Ising model on the hyperkagome lattice, with J₁, J₂, W and h

The infinite hyperkagome lattice has sites (1,−1,−1), (2,0,−1), (−1,1,−1), (1,0,0), (0,1,0), (−1,2,0), (−1,−1,1), (0,0,1), (2,2,1), (0,−1,2), (2,1,2), (1,2,2), repeated with periods (4,0,0), (0,4,0) and (0,0,4), with metric R² = x² + y² + z². Each site has a spin σ = ±1, and H = Σ J σᵢσⱼ + Σ W σᵢσⱼσₖ − Σ h σᵢ, counting each pair once, with couplings labelled by symmetry class. W acts on every image of the equilateral triangle (1,0,0), (0,1,0), (0,0,1) (2/3 per site).

class | R² | example | pairs per site
1 | 2 | (1,0,0) to (0,1,0) | 2
2 | 6 | (2,0,−1) to (0,1,0) | 2

Bound the ground-state energy per site, E₀, for (J₁, J₂, W, h) = (3, −1, 1, 1), (8, 6, 4, 1) and (5, 1, 1, 1).

With spatial averages M = ⟨σ⟩, C = ⟨σᵢσⱼ⟩ and T = ⟨σᵢσⱼσₖ⟩, the energy per site is E = 2J₁C₁ + 2J₂C₂ + (2/3)WT − hM. An inequality that holds in every state of a small cluster can be averaged over all the cluster's symmetry images. That makes it a linear constraint on these moments in any configuration, periodic or not. Below, a, b, c, … are the values on a cluster's sites, in order, and brackets give the classes of their pairs. Each step adds a constraint that the last optimum violates, and minimizes E again. The steps were picked from a wider search, with the final certificate known.

For (3, −1, 1, 1), E = −M + 6C₁ − 2C₂ + (2/3)T. Term by term, E ≥ −29/3 at the moments (M, C₁, C₂, T) = (1, −1, 1, −1).
On the pair a (1,0,0), b (0,1,0) [in class 1], L₁ = ⟨(1−a)(1−b)⟩ = 1 − 2M + C₁ ≥ 0. It was −2 at the last optimum; now linear programming gives E ≥ −26/3 at (0, −1, 1, −1).
On the equilateral triangle a (1,0,0), b (0,1,0), c (0,0,1) [all pairs in class 1], ⟨(a+b+c)²⟩ = 3 + 6C₁ ≥ 1, as the sum is odd, so L₂ = 1 + 3C₁ ≥ 0. It was −2; now E ≥ −5 at (1/3, −1/3, 1, −1).
The certificate is E + 5 = (1/2)L₁ + (11/6)L₂ + 2(1 − C₂) + (2/3)(1 + T), in which no term is negative. From above, a search of periodic cells suggests σ = −1 only where 2x + y ≡ 2, 3 mod 4 (12-site cell). Per cell 16 of 24 and 0 of 24 pairs are antiparallel, which matches the optimum, so E₀ = −5.
Relative to the ordering energy (a uniformly random configuration’s energy minus this one’s), 5, the gap went 93%, 73%, 0, and dropping one constraint reopens it to 13% (L₁) or 73% (L₂). For general couplings the multipliers are h/2 on L₁, (4J₁ − h)/6 on L₂, −2J₂ on (1 − C₂) and 2W/3 on (1 + T). Varying h alone, the proof holds for 0 ≤ h ≤ 12.

For (8, 6, 4, 1), E = −M + 16C₁ + 12C₂ + (8/3)T. With L₁ and L₂, E ≥ −61/3 at (1/3, −1/3, −1, −1).
On (2,0,−1), (0,1,0) [in class 2], L₃ = ⟨(1−a)(1−b)⟩ = 1 − 2M + C₂ ≥ 0. It was −2/3; now E ≥ −20 at (0, −1/3, −1, −1).
On (2,0,−1), (1,0,0), (0,1,0) [ab, bc in class 1; ac in 2], (a+b+c)² ≥ 1 gives L₄ = 1 + 2C₁ + C₂ ≥ 0. It was −2/3; now E ≥ −44/3 at (0, 0, −1, −1).
The certificate is E + 44/3 = (1/2)L₃ + 8L₄ + (7/2)(1 + C₂) + (8/3)(1 + T). Take σ = −1 only at (1,0,0), (3,2,0), (2,2,1), (3,3,1), (2,0,3), (1,3,3), with periods (4,0,0), (0,4,0), (0,0,4) (12-site cell). Per cell 12 of 24 and 24 of 24 pairs are antiparallel, which matches the optimum, so E₀ = −44/3.
Relative to the ordering energy, 44/3, the gap went 39%, 36%, 0, and dropping one constraint reopens it to 3.4% (L₃) or 36% (L₄). As C₁ = (1/2)L₄ − (1/2)(1 + C₂), any configuration within ε of E₀ has −(1/7)ε ≤ C₁ ≤ (1/16)ε.

For (5, 1, 1, 1), E = −M + 10C₁ + 2C₂ + (2/3)T. With L₁ to L₄, E ≥ −5 at (1/3, −1/3, −1/3, −1).
On a cluster of 11 sites, optimized weights (not listed), checked on all 2¹¹ states, give L₅ = 31 − 29M + 45C₁ + 20C₂ + 5T ≥ 0. It was −16/3; now E ≥ −419/87 at (13/87, −1/3, −1/3, −1).
On (1,0,0), (0,1,0), (0,0,1) [all pairs in class 1; abc in T], L₆ = ⟨(1+a)(1+b)(1+c)⟩ = 1 + 3M + 3C₁ + T ≥ 0. It was −16/29; now E ≥ −51/11 at (7/33, −1/3, −1/3, −7/11).
The certificate is E + 51/11 = (103/66)L₂ + (7/11)L₄ + (3/44)L₅ + (43/132)L₆. Take σ = −1 only at (0,3,−6), (1,0,−4), (2,2,−3), (5,2,−2), (1,−1,−1), (6,0,−1), (3,1,−1), (1,3,−1), (−3,0,0), (0,1,0), (−5,2,0), (7,2,0), (0,5,0), (3,−1,1), (0,0,1), (4,0,1), (−2,2,1), (−5,3,1), (3,3,1), (0,4,1), (1,−2,2), (−6,1,2), (2,1,2), (1,2,2), (5,2,2), (2,5,2), (−2,0,3), (7,1,3), (−3,3,3), (1,0,4), (−4,1,4), (−1,2,4), (2,2,5), (−1,3,5), (2,0,7), (−1,1,7), (1,3,7), (0,0,9), with periods (4,4,4), (4,−4,4), (8,0,−8) (96-site cell). Per cell 128 of 192 and 124 of 192 pairs are antiparallel, and the moments are (5/24, −1/3, −7/24, −5/8), so −51/11 ≤ E₀ ≤ −109/24. The gap, (7/11)·(1/24) + (3/44)·1 = 25/264, comes from L₄ = 1/24 and L₅ = 1. The search did not close it.
Relative to the ordering energy, 109/24, the gap went 10%, 6.0%, 2.1%, and dropping one constraint widens it to 35% (L₂), 11% (L₄), 10% (L₅) or 6.0% (L₆). The simpler choice of σ = −1 only at (2,0,−1), (3,1,−1), (2,−2,1), (0,0,1), (3,3,1), (1,−2,2), (2,1,2), (0,3,2), (1,0,4), (0,1,4), with periods (4,0,0), (0,4,4), (0,4,−4) (24-site cell) has moments (1/6, −1/3, −1/3, −1/2), so the certificate's nonzero term is L₅ = 2, and it lies (3/44)·2 = 3/22 above the lower bound.

The searches whose results were kept took 1 s.